Random isotopes in a harmonic pyrochlore lattice: the zero-point energy

Atoms of mass 1 on the infinite pyrochlore lattice (corner-sharing tetrahedra) have one displacement x each. A site has 6 neighbours. A bond costs ½K(x_i − x_j)², with K = 1, and each site has a tether x². Independently, with probability 1/4, each atom has its mass multiplied by 3.
Bound the quantum ground-state energy per atom, e, with ħ = 1.

Bounds and ranges, including those in percent, are rounded outwards (lower ends down, upper ends up). Gaps and other percentages come from the printed bounds.

Let ξ = 1 or 1/3 be the factor on an atom's inverse mass, so that ξ_k = ⟨ξᵏ⟩ = 5/6, 7/9, 41/54, 61/81, 365/486. With D the force-constant matrix in mass-weighted coordinates, e = ½ tr √D per atom. This is 1.393833 to 1.393834 if every ξ = 1, and 0.804730 to 0.804731 if every ξ = 1/3. It is jointly concave in the ξ's and, as a trace norm, jointly convex in their square roots. By Jensen's inequality, the uniform crystal with ξ = 5/6 gives e ≤ 1.2724, and that with ξ = 0.7998 ≤ ⟨√ξ⟩² gives e ≥ 1.2465. The latter is also the energy of two pure domains, up to rounding.

At most μ₀ = 1 mode per atom can have ω > 0. The moments μ_k = tr Dᵏ per atom are sums over closed walks on the atoms. Staying has the weight 8/m, and stepping along a bond −K/m. Using one atom j times brings a factor ξ_j:
μ₁ = 8ξ₁ = 20/3
μ₂ = 64ξ₂ + 6ξ₁² = 971/18
μ₃ = 512ξ₃ + 144ξ₁ξ₂ − 12ξ₁³ = 25657/54
μ₄ = 4096ξ₄ + 1536ξ₁ξ₃ + 774ξ₂² − 324ξ₁²ξ₂ + 12ξ₁⁴ = 1411183/324
μ₅ = 32768ξ₅ + 15360ξ₁ξ₄ + 15600ξ₂ξ₃ − 2640ξ₁²ξ₃ − 2700ξ₁ξ₂² + 240ξ₁³ξ₂ = 9918410/243

Now 2e sums ω over the modes, and μ_k sums ω²ᵏ. By Hölder's inequality, e ≤ ½√(μ₀μ₁) ≤ 1.2910 and e ≥ ½√(μ₁³/μ₂) ≥ 1.1718. Polynomials that are nonnegative for ω ≥ 0 and have no odd power beyond ω, summed over the modes, do better:
(ω − 1.5)²(ω − 3)²(ω² + 9ω + 24.75) = ω⁶ − 27ω⁴ + 379.6875ω² − 820.125ω + 501.1875 ≥ 0, so 1640.25e ≤ 501.1875μ₀ + 379.6875μ₁ − 27μ₂ + μ₃, or e ≤ 1.2505.
ω(ω − 2)²(ω − 3)²(31ω³ + 310ω² + 1111ω + 1500) = 31ω⁸ − 842ω⁶ + 8623ω⁴ − 50004ω² + 54000ω ≥ 0, so 108000e ≥ 50004μ₁ − 8623μ₂ + 842μ₃ − 31μ₄, or e ≥ 1.2336.

Such polynomials with n double roots need the moments up to μ_2n, and the best roots are Gauss nodes. The moments are exact, from an expansion in the fluctuations of ξ with the listed number of terms.
n | μ_2n/μ_(2n−1) | terms | e ≥ | e ≤ | gap/upper bound | seconds from n − 1 to n
2 | 9.17 | 370 | 1.2345 | 1.2496 | 1.2% | 0.002
3 | 9.50 | 3108 | 1.24504 | 1.24731 | 0.18% | 0.005
4 | 9.66 | 24306 | 1.24663 | 1.24709 | 0.037% | 0.03
5 | 9.75 | 186426 | 1.246953 | 1.247051 | 0.0079% | 0.3
6 | 9.81 | 1408224 | 1.247024 | 1.247045 | 0.0017% | 3
In all, 1.247024 ≤ e ≤ 1.247045.

The random mixture lies 0.037% to 0.040% above two pure domains, so zero-point motion strictly favours demixing. At other probabilities, with n = 5:
probability | μ₁ | μ₂ | e ≥ | e ≤ | excess over domains
0.1 | 112/15 | 14296/225 | 1.335125 | 1.335162 | 0.015% to 0.018%
0.5 | 16/3 | 344/9 | 1.099760 | 1.099935 | 0.04% to 0.06%
0.75 | 4 | 137/6 | 0.952250 | 0.952501 | 0.02% to 0.06%
0.9 | 3.2 | 13.76 | 0.863643 | 0.863882 | 0.0001% to 0.0280%